A moment hierarchy for spins 2 on a deltoidal hexecontahedron

All 62 sites have spin s = 2. H = Σ J Sᵢ·Sⱼ over 120 bonds:
J = 2 on the path 1–2–…–14, the path 24–25–…–28, the path 30–31–…–34, the path 44–45–…–52, 1–24, 1–40, 3–20, 5–42, 7–16, 9–44, 11–58, 13–30, 14–17, 16–17, 17–18, 18–21, 20–21, 21–22, 22–27, 25–36, 28–31, 33–60, 34–37, 36–37, 37–38, 38–51, 40–49, 42–47, 45–54, 52–55, 54–55, 55–56, 56–59, 58–59, 59–60
J = 1 on the path 38–39–…–44, 2–23, 2–41, 4–19, 4–41, 6–19, 6–43, 8–15, 8–43, 10–15, 10–57, 12–15, 12–61, 14–15, 14–29, 15–16, 16–19, 18–19, 18–29, 19–20, 20–23, 22–23, 22–29, 23–24, 23–26, 24–39, 26–35, 28–29, 28–35, 29–30, 30–61, 32–35, 32–61, 34–35, 34–62, 35–36, 36–39, 38–62, 39–50, 41–48, 43–46, 44–57, 46–53, 48–53, 50–53, 52–53, 52–62, 53–54, 54–57, 56–57, 56–62, 57–58, 58–61, 60–61, 60–62
It has 2.2×10⁴³ states and 120 site symmetries. Enclose its ground-state energy E₀.

Bounds are rounded outwards (lower ones down, upper ones up). Gaps and percentages come from the printed bounds.

Luttinger–Tisza. As a matrix, J + diag(μ) ⪰ 0 for μ = 6 on {1…14,16,17,18,20,21,22,24…28,30…34,36,37,38,40,42,44…52,54,55,56,58,59,60} and 5 on {15,19,23,29,35,39,41,43,53,57,61,62}. Then H + ½Σ μSᵢ² is a sum of squares, and E₀ ≥ −½Σ μ s(s+1) = −½(50×6×6 + 12×5×6) ≥ −1080.00. With s² instead, unentangled states have ⟨H⟩ ≥ −720.00.

Or split H into solvable pieces and their symmetry images, and add up the minima. S(A) sums the spins on the sites A:
  S₂·S(1,3,23,41) ≥ −2×(8 + 1) = −18 [30 images]
  S₁·S(2,24,40) ≥ −2×(6 + 1) = −14 [20 images]
Pairs in several pieces get their full J: 2×1 = 2 on 1–2 (and pairs equivalent by symmetry). So E₀ ≥ −30×18 − 20×14 = −820. Luttinger–Tisza's optimum would make S₂·S(1,3,23,41) ≈ −24.0, below its minimum.

Matrix-product states of spin 5 keeping 10, 30, 100 and 300 multiplets (790 s) certify E₀ ≤ −719.87, −758.25, −778.92 and −783.50. From below, minimize ⟨H⟩ over moments that obey ⟨O†O⟩ ≥ 0 for O in a growing span of operators, and two commutator conditions that any ground state meets. Quadratics are Sᵢ·Sⱼ, Sᵢ×Sⱼ and the symmetric traceless tensors SᵢᵃSⱼᵇ (also with i = j). Gaps are relative to the best trial energy, −783.50:
  the identity and the 62 spins, which is Luttinger–Tisza with the best μ (32 moments, <0.1 s): E₀ ≥ −1080.00, gap 38%
  + quadratics on the 120 bonds (355 moments, 0.8 s): E₀ ≥ −796.62, gap 1.7%
  + quadratics on 360 pairs within distance 2 (1937 moments, 17 s): E₀ ≥ −791.86, gap 1.1%
  + ⟨[H, Sᵢ·Sⱼ×Sₖ]⟩ = 0 on connected sites (1937 moments, 11 s): no gain at this precision
  + ⟨[O†, [H, O]]⟩ ≥ 0 on bonds (1937 moments, 13 s): no gain at this precision
So −12.772 ≤ E₀/62 ≤ −12.637. Entanglement gains at least −720 + 783.5 = 63.5, and the enclosure's width, 8.36, is 13% of that.

The quadratics gain 288.14 in reaching −791.86. That bound falls to −817.98 (9% of the gain lost) without Sᵢ·Sⱼ, falls to −985.55 (67% of the gain lost) without Sᵢ×Sⱼ and barely changes without the tensors.

Uncertified mean ⟨Sᵢ·Sⱼ⟩ in the last relaxation (trial state in brackets), for 660 of the 1891 pairs:
  distance 1: −4.50 (−4.45) on 60 pairs like 1–2, −4.20 (−4.15) on 60 pairs like 2–23
  distance 2: 3.65 (3.69) on 30 pairs like 1–3, 3.79 (3.81) on 60 pairs like 1–23, 3.77 (3.79) on 60 pairs like 2–4, 3.54 (3.61) on 60 pairs like 2–22, 3.74 (3.79) on 30 pairs like 15–19
  distance 3: −3.57 (−3.61) on 120 pairs like 1–4
  distance 4: 3.42 (3.48) on 60 pairs like 1–5
  distance 5: −3.43 (−3.48) on 120 pairs like 1–6
The pieces' gap of 4.7% arises as the trial state's unrounded correlations give S₂·S(1,3,23,41) ≈ −17.21 against −18 and S₁·S(2,24,40) ≈ −13.36 against −14.

With ⟨H⟩ at most the trial energy, quadratics and commutators certify that in any ground state ⟨Sᵢ·Sⱼ⟩, averaged over the 60 pairs like 2–23, is in [−4.27, −3.98], out of [−6, 4]. Likewise 1 ≤ S(S+1) ≤ 137.3, so the total spin is between 1 and 11. As no loop is frustrated, Lieb–Mattis does better, and gives exactly 4.